Interstitial ordering on the tetragonal lattice of chains, with a hard core, V₃, V₃′ and V₄

The infinite tetragonal lattice of chains consists of the integer points (x, y, z), with metric R² = 3x² + 3y² + z². Each site has an occupation n = 0 or 1, and H = Σ V nᵢnⱼ, counting each pair once, with couplings labelled by symmetry class. No two particles may form a pair of class 1 or 2. The particles model guest atoms in the parallel tunnels of a framework, ignoring any lower symmetry of the host.

class | R² | example | pairs per site
1 | 1 | (0,0,0) to (0,0,1) | 1
2 | 3 | (0,0,0) to (1,0,0) | 2
3 | 4 | (0,0,0) to (1,0,1), Δz = ±1 | 4
3′ | 4 | (0,0,0) to (0,0,2), Δz = ±2 | 1
4 | 6 | (0,0,0) to (1,1,0) | 2

Bound the least energy per site E₀ at each filling θ from 0 to close packing, for (V₃, V₃′, V₄) = (5, 5, −1), (5, −2, 2), (12, −5, −8), (6, 1, 4) and (2, 2, 1).

With spatial averages θ = ⟨n⟩ and P = ⟨nᵢnⱼ⟩, the energy per site is E = 4V₃P₃ + V₃′P₃′ + 2V₄P₄. An inequality that holds in every state of a small cluster can be averaged over all the cluster's symmetry images. That makes it a linear constraint on these moments in any configuration, periodic or not. Below, a, b, c, … are the values on a cluster's sites, in order, and brackets give the classes of their pairs. Coexisting domains of two structures attain the chord between their points (θ, E). Kanamori's method proves a chord to be E₀ by writing E minus the chord as a sum of nonnegative terms.

For (5, 5, −1), E = 20P₃ + 5P₃′ − 2P₄. A search of periodic cells suggests these structures, with moments (θ, P₃, P₃′, P₄):
I: the empty lattice; (0, 0, 0, 0); E = 0
II: particles only where 2x + 2y + z ≡ 0 mod 4 (4-site cell); (1/4, 0, 0, 1/4); E = −1/2
III: particles only where 3x + 3y + 2z ≡ 0, 1 mod 6 (6-site cell); (1/3, 1/6, 0, 1/3); E = 8/3
IV: particles only where x + y + z ≡ 0 mod 2 (2-site cell); (1/2, 1/2, 1/2, 1/2); E = 23/2

On the pair a (0,0,0), b (1,1,0) [in class 4], L₁ = ⟨a(1−b)⟩ = θ − P₄ ≥ 0.
Chord I–II is exact, as E + 2θ = 2L₁ + 20P₃ + 5P₃′ ≥ 0.
On the rectangle a (0,0,0), b (1,0,0), c (0,0,1), d (1,0,1) [ab, ac, bd, cd excluded; ad, bc in class 3], the integer N = a+b+c+d has ⟨N⟩ = 4θ and ⟨N²⟩ = 4θ + 4P₃, so (N−1)(N−2) ≥ 0 gives L₂ = 1 − 4θ + 2P₃ ≥ 0.
Chord II–III is exact, as E − (38θ − 10) = 2L₁ + 10L₂ + 5P₃′ ≥ 0.
On (0,0,0), (1,0,1), (0,0,2) [ab, bc in 3; ac in 3′], (a−b+c)(a−b+c−1) ≥ 0 gives L₃ = θ − 2P₃ + P₃′ ≥ 0.
Chord III–IV is exact, as E − (53θ − 15) = 2L₁ + 15L₂ + 5L₃ ≥ 0.
On (0,0,0), (0,0,2) [in class 3′], L₄ = ⟨b(1−a)⟩ = θ − P₃′ ≥ 0.
Also 1/2 − θ = (1/2)L₂ + (1/2)L₃ + (1/2)L₄, so IV is close-packed.

So at chemical potential μ the ground state has θ = 1/4 for −2 < μ < 38 and θ = 1/3 for 38 < μ < 53. A linear program at fixed θ also bounds E₀, starting from the range that the one-site moment leaves each term alone (Fréchet's inequalities). The table gives its bound at the θ of II, III and IV as larger clusters are admitted, and the worst gap there, relative to |E| = 23/2 of IV.

θ | 1/4 | 1/3 | 1/2 | gap
each term alone (Fréchet) | −1/2 | −2/3 | −1 | 109%
plus L on ≤ 3 sites | −1/2 | −2/3 | −1 | 109%
plus L on ≤ 4 sites | −1/2 | 8/3 | 23/2 | 0

For (5, −2, 2), E = 20P₃ − 2P₃′ + 4P₄. The candidates are:
I: θ = 0, E = 0
V: particles only at (0,0,0), with periods (0,0,2), (1,1,1), (1,−1,1) (4-site cell); (1/4, 0, 1/4, 0); E = −1/2
IV: θ = 1/2, E = 11

Chord I–V is exact, as E + 2θ = 2L₄ + 20P₃ + 4P₄ ≥ 0.
On the square a (0,0,0), b (1,0,0), c (0,1,0), d (1,1,0) [ab, ac, bd, cd excluded; ad, bc in 4], N = a+b+c+d has ⟨N⟩ = 4θ and ⟨N²⟩ = 4θ + 4P₄, so (N−1)(N−2) ≥ 0 gives L₅ = 1 − 4θ + 2P₄ ≥ 0.
Chord V–IV is exact, as E − (46θ − 12) = 10L₂ + 2L₄ + 2L₅ ≥ 0.
So θ = 1/4 for −2 < μ < 46. At θ = 1/2 the linear program's bound, with Fréchet's inequalities always kept, drops from 11 to 1 without L₂ and 9 without L₅. No other single L matters there.

For (12, −5, −8), E = 48P₃ − 5P₃′ − 16P₄. The candidates are:
I: θ = 0, E = 0
VI: particles only at (0,0,0), with periods (0,0,2), (1,1,0), (1,−1,0) (4-site cell); (1/4, 0, 1/4, 1/4); E = −21/4
IV: θ = 1/2, E = 27/2

Chord I–VI is exact, as E + 21θ = 16L₁ + 5L₄ + 48P₃ ≥ 0.
Chord VI–IV is exact, as E − (75θ − 24) = 16L₁ + 24L₂ + 5L₄ ≥ 0.
So θ = 1/4 for −21 < μ < 75. At θ = 1/2 the linear program's bound drops from 27/2 to −21/2 without L₂. No other single L matters there.

For (6, 1, 4), E = 24P₃ + P₃′ + 8P₄. The candidates are:
I: θ = 0, E = 0
VII: particles only where 2x + 3y − z ≡ 0 mod 6 (6-site cell); (1/6, 0, 0, 0); E = 0
V: θ = 1/4, E = 1/4
VIII: particles only where x + y − z ≡ 0 mod 3 (3-site cell); (1/3, 1/6, 0, 1/6); E = 16/3
IV: θ = 1/2, E = 33/2

Chord I–VII is exact, as E = 24P₃ + P₃′ + 8P₄ ≥ 0.
On a (0,0,0), b (1,0,0), c (0,1,0), d (1,1,0), e (0,0,1), f (1,0,1), g (0,1,1), k (1,1,1), l (0,0,2), add these lines, whose means follow the arrows:
  k − (a + b + c + d + e + f + g) → −6θ
  af + ag + be + bk + ce + ck + df + dg → 8P₃
  2al → 2P₃′
  ad + bc + fg − ek → 2P₄
  bg + cf + de − ak − 2kl → 0, in a further class 5′, with R² = 7
Over 61 allowed states the least sum is −1, so L₆ = 1 − 6θ + 8P₃ + 2P₃′ + 2P₄ ≥ 0.
Chord VII–V is exact, as E − (3θ − 1/2) = (1/2)L₆ + 20P₃ + 7P₄ ≥ 0.
On the sites of L₆, add:
  −2(a + b + c + d + e + f + g) → −14θ
  af + ag + be + bk + ce + ck + df + dg → 8P₃
  2al → 2P₃′
  ad + bc + fg − ek → 2P₄
  bg + cf + de − ak − 2kl → 0, in class 5′
Over 61 allowed states the least sum is −3, so L₇ = 3 − 14θ + 8P₃ + 2P₃′ + 2P₄ ≥ 0.
Chord V–VIII is exact, as E − (61θ − 15) = 10L₂ + (7/2)L₅ + (1/2)L₇ ≥ 0.
Chord VIII–IV is exact, as E − (67θ − 17) = 13L₂ + L₃ + 4L₅ ≥ 0.
So θ = 1/6 for 0 < μ < 3, θ = 1/4 for 3 < μ < 61 and θ = 1/3 for 61 < μ < 67. At θ = 1/2 the linear program's bound drops from 33/2 to 21/2 without L₂, 16 without L₃ and 25/2 without L₅. No other single L matters there.

For (2, 2, 1), E = 8P₃ + 2P₃′ + 2P₄. The candidates are:
I: θ = 0, E = 0
VII: θ = 1/6, E = 0
II: θ = 1/4, E = 1/2
VIII: θ = 1/3, E = 5/3
IV: θ = 1/2, E = 6

Chord I–VII is exact, as E = 8P₃ + 2P₃′ + 2P₄ ≥ 0.
Chord VII–II is exact, as E − (6θ − 1) = L₆ ≥ 0.
Chord II–VIII is exact, as E − (14θ − 3) = L₇ ≥ 0.
Chord VIII–IV is exact, as E − (26θ − 7) = 6L₂ + 2L₃ + L₅ ≥ 0.
So θ = 1/6 for 0 < μ < 6, θ = 1/4 for 6 < μ < 14 and θ = 1/3 for 14 < μ < 26. At θ = 1/2 the linear program's bound drops from 6 to 4 without L₂, 5 without L₃ and 5 without L₅. No other single L matters there.

The searches whose results were kept took 0.3 s, with candidate clusters and inequalities already listed.